Forces and potentials from energy bounds for ¹A₁, ³A₁ and ³B₂ in BH₃⁶⁺ (T shape, R = 1.25 bohr)

Two electrons move in the continuum around fixed nuclei: H(2), H(3) and B are each a distance R from H(1), with H(2) and H(3) opposite and B at right angles to them, where R = 1.25. In atomic units Ĥ = h₁ + h₂ + 1/r₁₂, with h = −∇²/2 − 1/r_H(1) − 1/r_H(2) − 1/r_H(3) − 5/r_B. Energies omit the nuclear repulsion, 2·1/1.25 + 5/1.25 + 2·5/1.7678 + 1/2.5 ≈ 11.657. The point group is C2v, with H(1) at (0, 0, −0.78), H(2) at (0, 1.25, −0.78), H(3) at (0, −1.25, −0.78) and B at (0, 0, 0.47). In each of the sectors ¹A₁ (totally symmetric), ³A₁ and ³B₂ (transforming like y), the levels are E₀ ≤ E₁ ≤ …, with each multiplet counted once. What does an enclosure of E₀ prove about the exact state?

Bounds are rounded outwards (lower ones and ρ down, upper ones up), and the factor 2λ + 2c − s is rounded up. Relative widths come from the printed numbers.

Certified lower bounds on the levels of h include −14.444 (1a₁), −5.903 (2a₁), −5.109 (1b₂), −4.577 (3a₁), −3.649 (2b₂), −3.614 (4a₁) and −2.658 (3b₂). Their sums bound the levels of Ĥ, as the repulsion is positive. Bazley's projection, 1/r₁₂ ≥ (Q r₁₂ Q)⁻¹ with Q spanned by the pairs of 38 orbitals, restores part of it:

sector | some low configurations without repulsion | Bazley's E₀ ≥ | Bazley's E₁ ≥
¹A₁ | (1a₁)² −28.888, 1a₁ 2a₁ −20.347, 1a₁ 3a₁ −19.021 | −26.204 | −19.317
³A₁ | 1a₁ 2a₁ −20.347, 1a₁ 3a₁ −19.021, 1a₁ 4a₁ −18.058 | −19.408 | −18.034
³B₂ | 1a₁ 1b₂ −19.553, 1a₁ 2b₂ −18.093, 1a₁ 3b₂ −17.102 | −18.557 | −17.369

A normalized ψ of K correlated Gaussians has λ = ⟨Ĥ⟩ and r = (Ĥ − λ)ψ. Even with half its kinetic energy, h is certified to stay above −30. So with T the electrons' kinetic energy and any s > 0, Ĥ + c ≥ (T + s)/2 for c = 60 + s/2. Given ρ ≤ E₁ and μ ≥ ⟨r|(Ĥ + c)⁻¹|r⟩, the weighted Temple inequality bounds λ − E₀ by ε = μ(ρ + c)/(ρ − λ). Where Bazley's bound on E₀ is closer, ε is the distance to that. The part χ of ψ orthogonal to the exact state lies above ρ and has ⟨χ|Ĥ − E₀|χ⟩ ≤ ε, so ‖χ‖² ≤ b = ε/(ρ − λ) and ⟨χ|T|χ⟩ ≤ τ = 2ε + (2λ + 2c − s)b. By hydrogen's inequality ⟨χ|1/r|χ⟩ ≤ ‖χ‖‖∇χ‖, its 1/r₁₂ is at most √(bτ), and its Σ1/r over both electrons twice that. For an operator A ≥ 0, √⟨A⟩ obeys the triangle inequality, so the exact mean lies between the two values (√⟨ψ|A|ψ⟩ ± √⟨χ|A|χ⟩)², once the larger is divided by 1 − b. Each step is rounded outwards, with μ covering the rounding of λ, and each ± has one more unit in its last digit for the rounding of the root before it.

¹A₁ has ρ = −19.317, s = 20 and c = 70. Some smaller bases give:

K | λ | μ | ε | b | τ | √(T in ψ) ± √τ | exact T
16 | −25.9047 | 0.00306 | 0.0236 | 0.00359 | 0.293 | 4.690 ± 0.543 | [17, 28]
32 | −25.90648 | 0.000312 | 0.00240 | 0.000365 | 0.0297 | 4.689 ± 0.174 | [20.3, 23.7]
64 | −25.906603 | 2.03×10⁻⁵ | 0.000157 | 2.39×10⁻⁵ | 0.00195 | 4.6894 ± 0.0443 | [21.57, 22.41]

At K = 128 (33 s), λ = −25.9066110 and μ = 2.12×10⁻⁶. Rounding up, ε = 0.0000164, b = 0.0000164/6.5896110 = 2.49×10⁻⁶, τ = 2·0.0000164 + 68.19·2.49×10⁻⁶ = 0.000203 and √(bτ) = 2.25×10⁻⁵.

A | mean in ψ | its root ± √(bound in χ) | exact mean | relative width
T | 21.99079 | 4.6894 ± 0.0144 | [21.85, 22.13] | 1.3%
1/r₁₂ | 2.810050 | 1.67632 ± 0.00476 | [2.794, 2.827] | 1.2%
Σ1/r_H(1) | 1.616223 | 1.27131 ± 0.00672 | [1.599, 1.634] | 2.2%
Σ1/r_H(2) | 1.136635 | 1.06613 ± 0.00672 | [1.122, 1.152] | 2.6%
Σ1/r_B | 9.363591 | 3.06000 ± 0.00672 | [9.322, 9.405] | 0.89%

³A₁ has ρ = −18.034, s = 20 and c = 70. Some smaller bases give:

K | λ | μ | ε | b | τ | √(T in ψ) ± √τ | exact T
32 | −19.383 | 0.00529 | 0.025 | 0.0186 | 1.57 | 3.86 ± 1.27 | [6, 27]
64 | −19.3852 | 0.000467 | 0.0180 | 0.0134 | 1.13 | 3.86 ± 1.08 | [7, 25]
128 | −19.38542 | 4.89×10⁻⁵ | 0.00189 | 0.00140 | 0.118 | 3.856 ± 0.345 | [12.3, 17.7]

At K = 256 (110 s), λ = −19.385438 and μ = 8.60×10⁻⁶. Rounding up, ε = 0.000331, b = 0.000331/1.351438 = 0.000245, τ = 2·0.000331 + 81.23·0.000245 = 0.0206 and √(bτ) = 0.00225.

A | mean in ψ | its root ± √(bound in χ) | exact mean | relative width
T | 14.8688 | 3.856 ± 0.145 | [13.7, 16.1] | 16%
1/r₁₂ | 0.90262 | 0.9501 ± 0.0476 | [0.81, 1.00] | 21%
Σ1/r_H(1) | 2.31787 | 1.5225 ± 0.0672 | [2.11, 2.53] | 18%
Σ1/r_H(2) | 1.37067 | 1.1708 ± 0.0672 | [1.21, 1.54] | 24%
Σ1/r_B | 6.01953 | 2.4535 ± 0.0672 | [5.69, 6.36] | 11%

³B₂ has ρ = −17.369, s = 20 and c = 70. Some smaller bases give:

K | λ | μ | ε | b | τ | √(T in ψ) ± √τ | exact T
32 | −18.530 | 0.00229 | 0.027 | 0.0233 | 1.99 | 3.83 ± 1.43 | [5, 29]
64 | −18.53173 | 0.000215 | 0.00974 | 0.00838 | 0.715 | 3.827 ± 0.847 | [8, 23]
128 | −18.53181 | 3.58×10⁻⁵ | 0.00163 | 0.00141 | 0.121 | 3.827 ± 0.349 | [12.0, 17.5]

At K = 256 (110 s), λ = −18.531830 and μ = 1.01×10⁻⁵. Rounding up, ε = 0.000458, b = 0.000458/1.162830 = 0.000394, τ = 2·0.000458 + 82.94·0.000394 = 0.0336 and √(bτ) = 0.00364.

A | mean in ψ | its root ± √(bound in χ) | exact mean | relative width
T | 14.6439 | 3.827 ± 0.185 | [13.2, 16.2] | 20%
1/r₁₂ | 0.92935 | 0.9640 ± 0.0605 | [0.81, 1.06] | 27%
Σ1/r_H(1) | 1.59437 | 1.2627 ± 0.0855 | [1.38, 1.82] | 28%
Σ1/r_H(2) | 1.33357 | 1.1548 ± 0.0855 | [1.14, 1.54] | 30%
Σ1/r_B | 5.96872 | 2.4431 ± 0.0855 | [5.55, 6.40] | 14%

The total energy E is E₀ ∈ [λ − ε, λ] plus the centres' own [11.6568, 11.6569]. The virial theorem gives the force on a uniform stretch, −R dE/dR = E + ⟨T⟩:

state | E | E + ⟨T⟩ | dE/dR | the frame tends to
¹A₁ | [−14.2499, −14.2497] | [7.6001, 7.8803] | [−6.31, −6.08] | expand
³A₁ | [−7.7290, −7.7285] | [5.9710, 8.3715] | [−6.7, −4.7] | expand
³B₂ | [−6.8755, −6.8749] | [6.3245, 9.3251] | [−7.5, −5.0] | expand

The exact means are ordered (with chains of overlapping ones in braces) as follows.
T: {³B₂, ³A₁} < ¹A₁
1/r₁₂: {³A₁, ³B₂} < ¹A₁
Σ1/r_H(1): {³B₂, ¹A₁} < ³A₁
Σ1/r_H(2): {¹A₁, ³B₂, ³A₁}, where ¹A₁ lies below ³A₁
Σ1/r_B: {³B₂, ³A₁} < ¹A₁